Li₂⁵⁺ at a bond length of 2: from a local energy fitted at a few configurations to a proof

An electron moves around two fixed nuclei on the z axis: A, of charge 3, at z = −1, and B, of charge 3, at z = 1. Its distances are a from A and b from B. E is the ground-state energy. In atomic units, without the constant Coulomb energy between A and B,
  H = −∇²/2 + V, with V = −3/a − 3/b.
A large variational calculation gives E ≈ −6.10772 (computed), and the continuum starts at 0. The task is to prove a lower bound without a basis set.

Use the prolate spheroidal coordinates λ = (a + b)/2 and μ = (a − b)/2, and let p = λ² − μ², so that λ ≥ 1, −1 ≤ μ ≤ 1 and V = −6λ/p. The lowest state is unique and has no nodes, so it is a function of λ and μ that is even in μ. With Δ = ∇²,
  |∇λ|² = (λ² − 1)/p, |∇μ|² = (1 − μ²)/p, ∇λ·∇μ = 0, Δλ = 2λ/p, Δμ = −2μ/p.

The local energy of φ = exp(−S) is
  W = Hφ/φ = V + ΔS/2 − |∇S|²/2.
For any state ψ of this form, integration by parts gives ⟨ψ|H − W|ψ⟩ = ∫|∇ψ − ψ∇φ/φ|²/2 ≥ 0, so E ≥ inf W (Barta's inequality). Here S must be finite inside the region. It may have cusps, but no kink across a surface, which would add a delta function to W. It is easy to choose the coefficients that maximize the lowest W on a sample of configurations, but that proves nothing, since the optimum tends to push W down wherever it is not sampled. So minimize W numerically to find a counterexample, a simple configuration where W is lower, add it to the sample, and optimize again. The coefficients are rounded one at a time, optimizing the rest again. Rounding can lower W a little. The final bound is a round number just below inf W, and its gap to E comes from the printed numbers. Where W can diverge, the constraint is that its leading coefficient is not negative. Limits are for ε → 0⁺.

Take S = αλ + β(ln(4 + μ) + ln(4 − μ)) + γμ⁴, for which
  W = −α²(λ² − 1)/(2p) + (α − 6)λ/p + 6γμ²(1 − μ²)/p − 4γμ⁴/p − βμ/(p(4 + μ)) − β(1 − μ²)/(2p(4 + μ)²) + βμ/(p(4 − μ)) − β(1 − μ²)/(2p(4 − μ)²) − (1 − μ²)(4γμ³ + β/(4 + μ) − β/(4 − μ))²/(2p).
The last two terms of S were picked by scanning about 20 simple ones, with constants sized from the variational wave function. That scan already optimized S over all configurations, and proved E ≥ −6.33 with
  S = 3.2λ + 33.3(ln(4 + μ) + ln(4 − μ)) + 0.4μ⁴.
Here the coefficients are found again from a sample, and the known optimum's gap to E sets how finely to round, and when to stop.

Begin with a sample of typical configurations, drawn at random from the variational wave function and moved to the nearest points of a coarse grid:
  λ = 1.4, μ = 0.5 (0.90 from B): W ≈ −4.91 + 0.819α − 0.0102β + 0.512γ − (0.53α)² − (0.0297β − 0.234γ)²
  λ = 1.4, μ = 1 (on the axis, 0.40 from B): W = −α²/2 + 35α/24 + 5β/36 − 25γ/6 − 35/4
  λ = 1.2, μ = 1 (on the axis, 0.20 from B): W = −α²/2 + 30α/11 + 10β/33 − 100γ/11 − 180/11
  λ = 1.04, μ = 1 (on the axis, 0.040 from B): W ≈ −76.47 + 12.75α + 1.634β − 49.02γ − (0.7071α)²

Round 1. The best coefficients for the sample are about γ = −1.2, β = −4.5 and α = 1.7, and the lowest W in it is then −4.92. That is above the computed E, so W must be lower somewhere else.
A counterexample is λ = 1, μ = 1 − ε (at B), where
  εW → α/2 + β/15 − 2γ − 3.
With these coefficients that is −0.050, so W → −∞. Add it to the sample.

Round 2. The best coefficients for the sample are about γ = −1.2, β = −3.9 and α = 1.72, and the lowest W in it is then −4.94. That is above the computed E, so W must be lower somewhere else.
A counterexample is λ = 1, μ = 0.9997 (between A and B, 0.00030 from B), where
  W ≈ −10001.5 + 1666.92α + 222.038β − 6653.67γ − (0.0942489β − 2.82588γ)².
With these coefficients that is −25.1. Add it to the sample.

Round 3. The best coefficients for the sample are about γ = −1.2, β = −3.9 and α = 1.74, and the lowest W in it is then −4.94. That is above the computed E, so W must be lower somewhere else.
A counterexample is λ = 1, μ = 0.99 (between A and B, 0.010 from B), where
  W ≈ −301.5 + 50.25α + 6.483β − 187.2γ − (0.09321β − 2.744γ)².
With these coefficients that is −23.3. Add it to the sample.

Round 4. The best coefficients for the sample are about γ = −1.3, β = −4 and α = 1.8, and the lowest W in it is then −5.01. That is above the computed E, so W must be lower somewhere else.
A counterexample is λ = 1, μ = 0.9 (between A and B, 0.10 from B), where
  W ≈ −31.6 + 5.26α + 0.488β − 8.95γ − (0.0838β − 2.06γ)².
With these coefficients that is −17.9. Add it to the sample.

Round 5. The best coefficients for the sample are about γ = 0.33, β = 32.2 and α = 3.19, and the lowest W in it is then −6.09. That is above the computed E, so W must be lower somewhere else.
A counterexample is λ = 1, μ = 0.8 (between A and B, 0.20 from B), where
  W ≈ −16.67 + 2.778α + 0.161β − 0.7111γ − (0.07366β − 1.448γ)².
With these coefficients that is −6.44. Add it to the sample.

Round 6. The best coefficients for the sample are about γ = 0.46, β = 35.5 and α = 3.2, and the lowest W in it is then −6.19.
A counterexample is λ = 1, μ = 0.7 (between A and B, 0.30 from B), where
  W ≈ −11.765 + 1.9608α + 0.055344β + 1.0569γ − (0.063827β − 0.97015γ)².
With these coefficients that is −6.35. Add it to the sample.

Round 7. The best coefficients for the sample are about γ = 0.28, β = 31.4 and α = 3.32, and the lowest W in it is then −6.23.
A counterexample is λ = 1.3, μ = 0.8 (0.50 from B), where
  W ≈ −7.429 + 1.238α + 0.05518β − 0.2438γ − (0.5732α)² − (0.04313β − 0.848γ)².
With these coefficients that is −6.52. Add it to the sample.

Round 8. The best coefficients for the sample are about γ = 0.48, β = 35.8 and α = 3.22, and the lowest W in it is then −6.28.
A counterexample is λ = 1.2, μ = 0.7 (0.50 from B), where
  W ≈ −7.579 + 1.263α + 0.02971β + 0.5674γ − (0.4812α)² − (0.04677β − 0.7108γ)².
With these coefficients that is −6.35. Add it to the sample.

Round 9. The best coefficients for the sample are about γ = 0.36, β = 32.1 and α = 3.19, and the lowest W in it is then −6.30.
A counterexample is λ = 1.1, μ = 0.8 (0.30 from B), where
  W ≈ −11.58 + 1.93α + 0.1017β − 0.4491γ − (0.4292α)² − (0.05854β − 1.151γ)².
With these coefficients that is −6.34. Add it to the sample.

Round 10. The best coefficients for the sample are about γ = 0.41, β = 33.6 and α = 3.18, and the lowest W in it is then −6.31.
No configuration is much lower now. With S = 3.18λ + 33.6(ln(4 + μ) + ln(4 − μ)) + 0.41μ⁴, the inequality W ≥ −6.34, with its denominators cleared, was verified rigorously for all configurations by Bernstein subdivision. That proves E ≥ −6.34, which leaves a gap of 0.23 to the computed E. This bound is worse than the −6.33 that the scan had already proved. Without rounding, the lowest W in the sample could reach −6.31 (computed). So no coefficients can give more than about that, and the rest of the gap needs more terms.